Kerr modes with hopping on a star with four arms

The a are boson annihilation operators, with no limit on the numbers n = a†a. Enclose the lowest eigenvalue E₀ of
  (a) H = 4a₃†a₃ + 4a₄†a₄ + 2a₁†²a₁² + a₂†²a₂² + 2a₃†²a₃² + 2a₄†²a₄² + a₅†²a₅² − (6a₂†a₁ + 6a₃†a₁ + 6a₄†a₁ + 3a₅†a₁ + 8a₁² + 8a₂² + 2a₃² + 2a₄² + 8a₅² + h.c.)
  (b) H = −2a₁†a₁ + 6a₂†a₂ + 6a₃†a₃ − 2a₄†a₄ + 6a₅†a₅ + a₁†²a₁² + 3a₂†²a₂² + 3a₃†²a₃² + a₄†²a₄² + 3a₅†²a₅² − (2a₂†a₁ + 2a₃†a₁ + a₄†a₁ + 2a₅†a₁ + 6a₁² + 3a₂² + 3a₃² + 2a₄² + 3a₅² + h.c.)
  (c) H = −8a₁†a₁ − 4a₂†a₂ − 4a₃†a₃ − 4a₄†a₄ − 4a₅†a₅ + a₁†²a₁² + 3a₂†²a₂² + 3a₃†²a₃² + 3a₄†²a₄² + 3a₅†²a₅² − (4a₂†a₁ + 4a₃†a₁ + 4a₄†a₁ + 4a₅†a₁ + 3a₁² + 8a₂² + 8a₃² + 8a₄² + 8a₅² + h.c.)
  (d) H = 4a₁†a₁ − 2a₂†a₂ − 2a₃†a₃ − 2a₄†a₄ − 2a₅†a₅ + 3a₁†²a₁² + a₂†²a₂² + a₃†²a₃² + a₄†²a₄² + a₅†²a₅² − (6a₂†a₁ + 6a₃†a₁ + 6a₄†a₁ + 6a₅†a₁ + 12a₁² + h.c.)

Bounds are rounded outwards (lower ones down, upper ones up). Percentages come from the rounded numbers as printed.

(a) With |A|² = A†A, put each term that changes the n's into a square:
  6|a₁ − a₂|² = 6a₁†a₁ + 6a₂†a₂ − (6a₂†a₁ + h.c.)
  |2a₁ − 3a₃|² = 4a₁†a₁ + 9a₃†a₃ − (6a₃†a₁ + h.c.)
  |2a₁ − 3a₄|² = 4a₁†a₁ + 9a₄†a₄ − (6a₄†a₁ + h.c.)
  3|a₁ − a₅|² = 3a₁†a₁ + 3a₅†a₅ − (3a₅†a₁ + h.c.)
  |−8 + a₁²|² = 64 + a₁†²a₁² − (8a₁² + h.c.)
  (8/11)|−11 + a₂²|² = 88 + (8/11)a₂†²a₂² − (8a₂² + h.c.)
  |−2 + a₃²|² = 4 + a₃†²a₃² − (2a₃² + h.c.)
  |−2 + a₄²|² = 4 + a₄†²a₄² − (2a₄² + h.c.)
  (4/5)|−10 + a₅²|² = 80 + (4/5)a₅†²a₅² − (8a₅² + h.c.)
Since a†²a² = n(n − 1), what is left is −240 and a function of each whole number n:
  n₁(n₁ − 1) − 17n₁ ≥ −81, at n₁ = 9
  (3/11)n₂(n₂ − 1) − 6n₂ ≥ −36, at n₂ = 11
  n₃(n₃ − 1) − 5n₃ ≥ −9, at n₃ = 3
  n₄(n₄ − 1) − 5n₄ ≥ −9, at n₄ = 3
  (1/5)n₅(n₅ − 1) − 3n₅ ≥ −64/5, at n₅ = 8
The squares are nonnegative, so adding all this gives E₀ ≥ −1939/5 = −387.8.

For an upper bound, take coherent states with α = (2.8, 3.2, 1.6, 1.6, 3), which replace each a and a† by its α. Then ⟨H⟩ = 4·2.56 + 4·2.56 + 2·61.4656 + 104.8576 + 2·6.5536 + 2·6.5536 + 81 − 12·8.96 − 12·4.48 − 12·4.48 − 6·8.4 − 16·7.84 − 16·10.24 − 4·2.56 − 4·2.56 − 16·9 = −363.7168.

Hence −387.8 ≤ E₀ ≤ −363.7168, a gap of 6.6% of the trial energy's depth below the vacuum (at 0).

(b) Take
  (2/3)|a₁ − 3a₂|² = (2/3)a₁†a₁ + 6a₂†a₂ − (2a₂†a₁ + h.c.)
  (2/3)|a₁ − 3a₃|² = (2/3)a₁†a₁ + 6a₃†a₃ − (2a₃†a₁ + h.c.)
  (1/6)|2a₁ − 3a₄|² = (2/3)a₁†a₁ + (3/2)a₄†a₄ − (a₄†a₁ + h.c.)
  (2/3)|a₁ − 3a₅|² = (2/3)a₁†a₁ + 6a₅†a₅ − (2a₅†a₁ + h.c.)
  (3/4)|−8 + a₁²|² = 48 + (3/4)a₁†²a₁² − (6a₁² + h.c.)
  3|−1 + a₂²|² = 3 + 3a₂†²a₂² − (3a₂² + h.c.)
  3|−1 + a₃²|² = 3 + 3a₃†²a₃² − (3a₃² + h.c.)
  (1/2)|−4 + a₄²|² = 8 + (1/2)a₄†²a₄² − (2a₄² + h.c.)
  3|−1 + a₅²|² = 3 + 3a₅†²a₅² − (3a₅² + h.c.)
What is left is −65 and
  (1/4)n₁(n₁ − 1) − (14/3)n₁ ≥ −145/6, at n₁ = 10
  nothing on site 2
  nothing on site 3
  (1/2)n₄(n₄ − 1) − (7/2)n₄ ≥ −8, at n₄ = 4
  nothing on site 5
So E₀ ≥ −583/6 ≥ −97.1667.

For an upper bound, take coherent states with α = (3, 1, 1, 2, 1). Then ⟨H⟩ = −2·9 + 6 + 6 − 2·4 + 6 + 81 + 3 + 3 + 16 + 3 − 4·3 − 4·3 − 2·6 − 4·3 − 12·9 − 6 − 6 − 4·4 − 6 = −92.

Hence −97.1667 ≤ E₀ ≤ −92, a gap of 5.6% of the trial energy's depth below the vacuum (at 0).

(c) Take
  (2/3)|2a₁ − 3a₂|² = (8/3)a₁†a₁ + 6a₂†a₂ − (4a₂†a₁ + h.c.)
  (2/3)|2a₁ − 3a₃|² = (8/3)a₁†a₁ + 6a₃†a₃ − (4a₃†a₁ + h.c.)
  (2/3)|2a₁ − 3a₄|² = (8/3)a₁†a₁ + 6a₄†a₄ − (4a₄†a₁ + h.c.)
  (2/3)|2a₁ − 3a₅|² = (8/3)a₁†a₁ + 6a₅†a₅ − (4a₅†a₁ + h.c.)
  (1/4)|−12 + a₁²|² = 36 + (1/4)a₁†²a₁² − (3a₁² + h.c.)
  2|−4 + a₂²|² = 32 + 2a₂†²a₂² − (8a₂² + h.c.)
  2|−4 + a₃²|² = 32 + 2a₃†²a₃² − (8a₃² + h.c.)
  2|−4 + a₄²|² = 32 + 2a₄†²a₄² − (8a₄² + h.c.)
  2|−4 + a₅²|² = 32 + 2a₅†²a₅² − (8a₅² + h.c.)
What is left is −164 and
  (3/4)n₁(n₁ − 1) − (56/3)n₁ ≥ −377/3, at n₁ = 13
  n₂(n₂ − 1) − 10n₂ ≥ −30, at n₂ = 5
  n₃(n₃ − 1) − 10n₃ ≥ −30, at n₃ = 5
  n₄(n₄ − 1) − 10n₄ ≥ −30, at n₄ = 5
  n₅(n₅ − 1) − 10n₅ ≥ −30, at n₅ = 5
So E₀ ≥ −1229/3 ≥ −409.6667.

For an upper bound, take coherent states with α = (3.5, 2, 2, 2, 2). Then ⟨H⟩ = −8·12.25 − 4·4 − 4·4 − 4·4 − 4·4 + 150.0625 + 3·16 + 3·16 + 3·16 + 3·16 − 8·7 − 8·7 − 8·7 − 8·7 − 6·12.25 − 16·4 − 16·4 − 16·4 − 16·4 = −373.4375.

Hence −409.6667 ≤ E₀ ≤ −373.4375, a gap of 9.7% of the trial energy's depth below the vacuum (at 0).

(d) Take
  6|a₁ − a₂|² = 6a₁†a₁ + 6a₂†a₂ − (6a₂†a₁ + h.c.)
  (3/10)|4a₁ − 5a₃|² = (24/5)a₁†a₁ + (15/2)a₃†a₃ − (6a₃†a₁ + h.c.)
  (3/10)|4a₁ − 5a₄|² = (24/5)a₁†a₁ + (15/2)a₄†a₄ − (6a₄†a₁ + h.c.)
  (3/10)|4a₁ − 5a₅|² = (24/5)a₁†a₁ + (15/2)a₅†a₅ − (6a₅†a₁ + h.c.)
  (12/7)|−7 + a₁²|² = 84 + (12/7)a₁†²a₁² − (12a₁² + h.c.)
What is left is −84 and
  (9/7)n₁(n₁ − 1) − (82/5)n₁ ≥ −304/5, at n₁ = 7
  n₂(n₂ − 1) − 8n₂ ≥ −20, at n₂ = 4
  n₃(n₃ − 1) − (19/2)n₃ ≥ −55/2, at n₃ = 5
  n₄(n₄ − 1) − (19/2)n₄ ≥ −55/2, at n₄ = 5
  n₅(n₅ − 1) − (19/2)n₅ ≥ −55/2, at n₅ = 5
So E₀ ≥ −2473/10 = −247.3.

For an upper bound, take coherent states with α = (2.5, 2, 2, 2, 2). Then ⟨H⟩ = 4·6.25 − 2·4 − 2·4 − 2·4 − 2·4 + 3·39.0625 + 16 + 16 + 16 + 16 − 12·5 − 12·5 − 12·5 − 12·5 − 24·6.25 = −215.8125.

Hence −247.3 ≤ E₀ ≤ −215.8125, a gap of 15% of the trial energy's depth below the vacuum (at 0).